Contact forces on a line: energy bounds for AAB, ABB and AABB with masses 1 : 1

Particles on a continuous line, at zero total momentum, have H = Σpᵢ²/2mᵢ − Σgᵢⱼ δ(xᵢ − xⱼ), with ħ = 1, masses m_A = 1 and m_B = 1, and couplings g_AA = 1, g_AB = 2 and g_BB = 1. Like particles are bosons. Bound the bottom E of the spectrum of AAB, ABB and AABB, and test its stability.

Bounds given as decimals are rounded outwards (lower ones down, upper ones up), and decimal values of ε down. Percentages come from the printed numbers.

Pairs. If the kinetic energy is shared out as Σaᵢⱼpᵢⱼ², with pᵢⱼ conjugate to xᵢ − xⱼ, each attractive pair contributes at least −g²/4a. With μ the reduced mass, the naive a = 1/[2μ(N − 1)], for N particles, drops the pairs' overall motion, and Hall and Post's a = (mᵢ + mⱼ)/(2μΣm) does not. Their optimized version also mixes spectators' momenta into each pᵢⱼ (particles are numbered alphabetically). Percentages are gaps to the best upper bound, relative to its size.
For AAB, the attractive pairs AA and AB get a = (1/2, 1/2) and E ≥ −1/2 + 2 × (−2) = −9/2 (57%), or a = (2/3, 2/3) and E ≥ −3/8 + 2 × (−3/2) = −27/8 (18%). With p₁₂ = (p₁ − p₂)/2 and p₁₃ = (p₁ − p₃)/2 − (1/9)p₂, the shares can be a = (0.4192, 0.7776), rounded down, and E ≥ −3.169 (11%).
For ABB, the attractive pairs AB and BB get a = (1/2, 1/2) and E ≥ 2 × (−2) − 1/2 = −9/2 (57%), or a = (2/3, 2/3) and E ≥ 2 × (−3/2) − 3/8 = −27/8 (18%). With p₁₂ = (p₁ − p₂)/2 + (1/9)p₃ and p₂₃ = (p₂ − p₃)/2, the shares can be a = (0.7776, 0.4192), rounded down, and E ≥ −3.169 (11%).
For AABB, the attractive pairs AA, AB and BB get a = (1/3, 1/3, 1/3) and E ≥ −3/4 + 4 × (−3) − 3/4 = −27/2 (91%), or a = (1/2, 1/2, 1/2) and E ≥ −1/2 + 4 × (−2) − 1/2 = −9 (27%). With p₁₂ = (p₁ − p₂)/2, p₁₃ = (p₁ − p₃)/2 − (1/24)p₂ + (1/24)p₄ and p₃₄ = (p₃ − p₄)/2, the shares can be a = (0.30165, 0.59504, 0.30165), rounded down, and E ≥ −8.380 (19%).

Orderings. Cut space into the orderings of the particles, and split each contact's g into shares y and y′ for the two orderings that meet there. In one ordering, give the particles numbers u that step up by y from left to right. Completing the squares |∂ᵢΨ + 2mᵢuᵢΨ|², with Σmu shifted to 0, absorbs those shares and leaves the energy ε = −2[Σmu² − (Σmu)²/Σm], so E ≥ min ε. One choice is y = g/2. Another is Barta's, 2mᵢuᵢ = −∂ᵢ ln ψ for ψ = exp(−Σκᵢⱼ|xᵢ − xⱼ|) with κ = μg, and then ε is ψ's local energy. Mirror images are counted together.
For AAB, κ = 1/2 (AA) and 1 (AB).
ordering | ε for y = g/2 | 2mu from ψ | its ε
AAB | −7/3 | −3/2, −1/2, 2 | −13/4
ABA | −4 | −3/2, 0, 3/2 | −9/4
Halving is limited by ABA, where u = (0, 1, 2) and E ≥ −2[5 − 3²/3] = −4 (40%). Barta's choice is limited by AAB, and gives E ≥ −13/4 (14%).
For ABB, κ = 1 (AB) and 1/2 (BB).
ordering | ε for y = g/2 | 2mu from ψ | its ε
ABB | −7/3 | −2, 1/2, 3/2 | −13/4
BAB | −4 | −3/2, 0, 3/2 | −9/4
Halving is limited by BAB, where u = (0, 1, 2) and E ≥ −2[5 − 3²/3] = −4 (40%). Barta's choice is limited by ABB, and gives E ≥ −13/4 (14%).
For AABB, κ = 1/2 (AA), 1 (AB) and 1/2 (BB).
ordering | ε for y = g/2 | 2mu from ψ | its ε
AABB | −5 | −5/2, −3/2, 3/2, 5/2 | −17/2
ABAB | −10 | −5/2, −1/2, 1/2, 5/2 | −13/2
ABBA | −13/2 | −5/2, −1/2, 1/2, 5/2 | −13/2
BAAB | −13/2 | −5/2, −1/2, 1/2, 5/2 | −13/2
Halving is limited by ABAB, where u = (0, 1, 2, 3) and E ≥ −2[14 − 6²/4] = −10 (42%). Barta's choice is limited by AABB, and gives E ≥ −17/2 (20%).

Best shares. Maximizing min ε, with y + y′ ≥ g at each contact, is a convex problem, whose solution is rounded here. The last column compares its multipliers with the orderings' probabilities in the best one-term trial state, each rounded so that they add up to 1. For AAB:
ordering | y | ε | probability
AAB | 0.5, 1.153 | −2.875 | 0.644 / 0.627
ABA | 0.847, 0.847 | −2.870 | 0.356 / 0.373
So E ≥ −2.875, and with six decimals in y, E ≥ −2.873 (0.42%, 0.05 s).
For ABB:
ordering | y | ε | probability
ABB | 1.153, 0.5 | −2.875 | 0.644 / 0.627
BAB | 0.847, 0.847 | −2.870 | 0.356 / 0.373
So E ≥ −2.875, and with six decimals in y, E ≥ −2.873 (0.42%, 0.01 s).
For AABB:
ordering | y | ε | probability
AABB | 0.5, 1.314, 0.5 | −7.082 | 0.311 / 0.290
ABAB | 0.943, 0.686, 0.943 | −7.086 | 0.347 / 0.355
ABBA | 1.057, 0.5, 1.057 | −7.083 | 0.171 / 0.178
BAAB | 1.057, 0.5, 1.057 | −7.083 | 0.171 / 0.177
So E ≥ −7.086, and with six decimals in y, E ≥ −7.084 (0.24%, 0.02 s).

Upper bounds. The state exp(−Σ c × gap between neighbours) is continuous if each rate c depends only on the two groups that the gap separates, and an ordering then has weight Π1/c, as does its mirror image.
For AAB, ψ has c = 3/2 (A|AB) and 2 (B|AA), and the weighted mean of its ε gives E ≤ −57/20. Rates (1.6, 1.9) give −2.854, and a sum of six such terms gives −2.861 (0.2 s).
For ABB, ψ has c = 2 (A|BB) and 3/2 (B|AB), and the weighted mean of its ε gives E ≤ −57/20. Rates (1.9, 1.6) give −2.854, and a sum of six such terms gives −2.861 (0.3 s).
For AABB, ψ has c = 5/2 (A|ABB), 5/2 (B|AAB), 4 (AA|BB) and 3 (AB|AB), and the weighted mean of its ε gives E ≤ −155/22. Rates (2.5, 2.5, 3.8, 3.1) give −7.060, and a sum of six such terms gives −7.067 (0.6 s).

Result. The same method bounds the fragments, whose energies are the break-up thresholds. For AAB, −2.873 ≤ E ≤ −2.861. The thresholds obey E(AB) ≥ −1 and E(AA) ≥ −1/4, so AAB is stable by at least 1.8. For ABB, −2.873 ≤ E ≤ −2.861. The thresholds obey E(AB) ≥ −1 and E(BB) ≥ −1/4, so ABB is stable by at least 1.8. For AABB, −7.084 ≤ E ≤ −7.067. The thresholds obey E(AAB) ≥ −2.873, E(ABB) ≥ −2.873, E(AB) + E(AB) ≥ −2.000 and E(BB) + E(AA) ≥ −0.500, so AABB is stable by at least 4.1.